Temple's bound by hand for the lowest Pᵉ level of charges −1, −1, +2 with masses 5, 1, ∞

Particles 1, 2 and 3 have charges −1, −1, +2 and masses 5, 1, ∞, and move in continuous space. With ħ = 1,
H = p₁²/10 + p₂²/2 − 2/r₁ − 2/r₂ + 1/r₁₂,
where r₁ and r₂ are measured from particle 3.
The Pᵉ sector has L = 1 and even parity. It has no s orbitals, so its continuum starts at E∞ = −2.5, the 2p energy of the pair (1, 3). Enclose its lowest level E₁ with a single exponential, relative to the binding energy B = E∞ − E₁.

Bounds are rounded outwards (lower ones down, upper ones up). Gaps and the final percentages come from the printed numbers.

The next level. Removing the positive term 1/r₁₂ lowers the first levels to −3 (2p2p), −49/18 (2p3p), −2.625 (2p4p) and −2.58 (2p5p). On 2p2p, 2p3p and 2p4p, r₁₂ has the matrix D ≈ [2.55858, −0.870705, −0.362288; −0.870705, 6.27625, −1.87274; −0.362288, −1.87274, 11.5148], and by Cauchy–Schwarz 1/r₁₂ is at least the operator that is D⁻¹ on them and 0 elsewhere (Bazley's projection). Adding D⁻¹ to their energies gives [−2.583761, 0.064797, 0.023635; 0.064797, −2.544678, 0.030914; 0.023635, 0.030914, −2.532384], with eigenvalues −2.63190, −2.55730 and −2.47162. 2p5p and the higher states stay put, so, rounding down, E₂ ≥ −2.58. With no level in between, (H − E₁)(H + 2.58) ≥ 0, which is Temple's E₁ ≥ ⟨H⟩ − σ²/(−2.58 − ⟨H⟩) for a state with ⟨H⟩ < −2.58 and variance σ².

An uncorrelated function. Take φ = A exp(−5r₁ − 0.45r₂), with wⱼ = xⱼ + iyⱼ, A = w₁z₂ − z₁w₂ and θᵢ the angle at particle i:
Hφ/φ = −2.60125 − 1.1/r₂ + 1/r₁₂.
Here ⟨1/r₂⟩ = 0.225 and ⟨1/r₁₂⟩ ≈ 0.223243, so ⟨H⟩ ≈ −2.60125 − 0.24750 + 0.22324 = −2.62551, which rounds up to −2.6255. Also ⟨1/r₁₂²⟩ ≈ 0.0660128, ⟨1/r₂²⟩ = 0.0675 and ⟨1/(r₂r₁₂)⟩ ≈ 0.0662216. The covariances of 1/r₂ and 1/r₁₂ are
[0.016875, 0.015992; 0.015992, 0.016175].
Weighted by the coefficients in Hφ/φ, the diagonal gives 0.020419 + 0.016175 and the cross terms −0.035182, so σ² ≈ 0.001412. Subtracting 0.001412/0.0455 gives −2.6566 ≤ E₁ ≤ −2.6255.

A correlated function. Take φ = A exp(−5r₁ − 0.55r₂ + 0.05r₁₂):
Hφ/φ = −2.65275 − 0.9/r₂ + 0.88/r₁₂ + 0.05 cos θ₁ + 0.0275 cos θ₂.
Here ⟨1/r₂⟩ ≈ 0.250239, ⟨1/r₁₂⟩ ≈ 0.247366, ⟨cos θ₁⟩ ≈ 0.108946 and ⟨cos θ₂⟩ ≈ 0.990422, so ⟨H⟩ ≈ −2.652750 − 0.225215 + 0.217682 + 0.005447 + 0.027237 = −2.627599, which rounds up to −2.62759. The covariances of 1/r₂, 1/r₁₂, cos θ₁ and cos θ₂ are
[0.0209407, 0.0195305, 0.00781220, −0.00202356; 0.0195305, 0.0196912, −2.11643e-4, −0.00192403; 0.00781220, −2.11643e-4, 0.198037, −7.69611e-4; −0.00202356, −0.00192403, −7.69611e-4, 5.16764e-4].
Weighted by the coefficients in Hφ/φ, the diagonal gives 0.016962 + 0.015249 + 0.000495 + 0.0000004 and the cross terms −0.031653, so σ² ≈ 0.001053. Subtracting 0.001053/0.04759 gives −2.6498 ≤ E₁ ≤ −2.62759.

For scale, a separate calculation with 111 Hylleraas terms gives −2.62800532 ≤ E₁ ≤ −2.62800466, whose upper end gives B ≈ 0.128. These are several choices of exp(−αr₁ − βr₂ + γr₁₂), some tuned on a coarse grid:
choice | α, β, γ | E₁ ≤ | σ² | E₁ ≥ | gap/B
hydrogenic | 5, 1, 0 | −2.5174 | 0.0706 | none, as ⟨H⟩ > −2.58 | –
tuned for ⟨H⟩ at γ = 0 | 5, 0.5, 0 | −2.62739 | 0.00156 | −2.6604 | 0.26
tuned for Temple at γ = 0 | 5, 0.45, 0 | −2.6255 | 0.001412 | −2.6566 | 0.24
tuned for ⟨H⟩ | 5, 0.55, 0.05 | −2.62759 | 0.001053 | −2.6498 | 0.17
tuned for Temple | 5, 0.55, 0.05 | −2.62759 | 0.001053 | −2.6498 | 0.17
exact cusps | 5, 1, 5/12 | −2.6106 | 0.0330 | −3.69 | 8.4

One more term, ψ = (1 + t f) A exp(−5r₁ − 0.55r₂ + 0.05r₁₂), with t chosen for the lower bound:
f | t | E₁ ≤ | σ² | E₁ ≥ | gap/B
r₁₂² | −0.0012 | −2.6277 | 0.00100 | −2.6487 | 0.16
r₁r₂ cos θ₃ | 0.0044 | −2.6276 | 9.30e-4 | −2.6472 | 0.15
r₂² | 0.0052 | −2.6258 | 0.00103 | −2.6483 | 0.18
The table leaves out f = r₁₂, (r₁ − r₂)², r₁r₂, r₁, r₂ and (r₁₂ − r₂), each of which removes under 3% of the lower bound's error. For f = r₁r₂ cos θ₃, in Lehmann's form, E₁ ≥ −2.58 + ‖(H + 2.58)ψ‖²/⟨ψ|H + 2.58|ψ⟩ ≈ −2.58 − (0.003319 − 0.05472t + 6.227t²)/(0.04760 + 0.02105t − 3.068t²), which at t = 0.0044 is at least −2.6472.

Measured from −2.62800466, that function's upper bound is 0.32% of B higher and its lower bound 15% lower, against 290% without repulsion. Bazley's small matrix itself gives E₁ ≥ −2.6320, which is 3.1% lower, and so beats every Temple bound from these one- and two-term functions.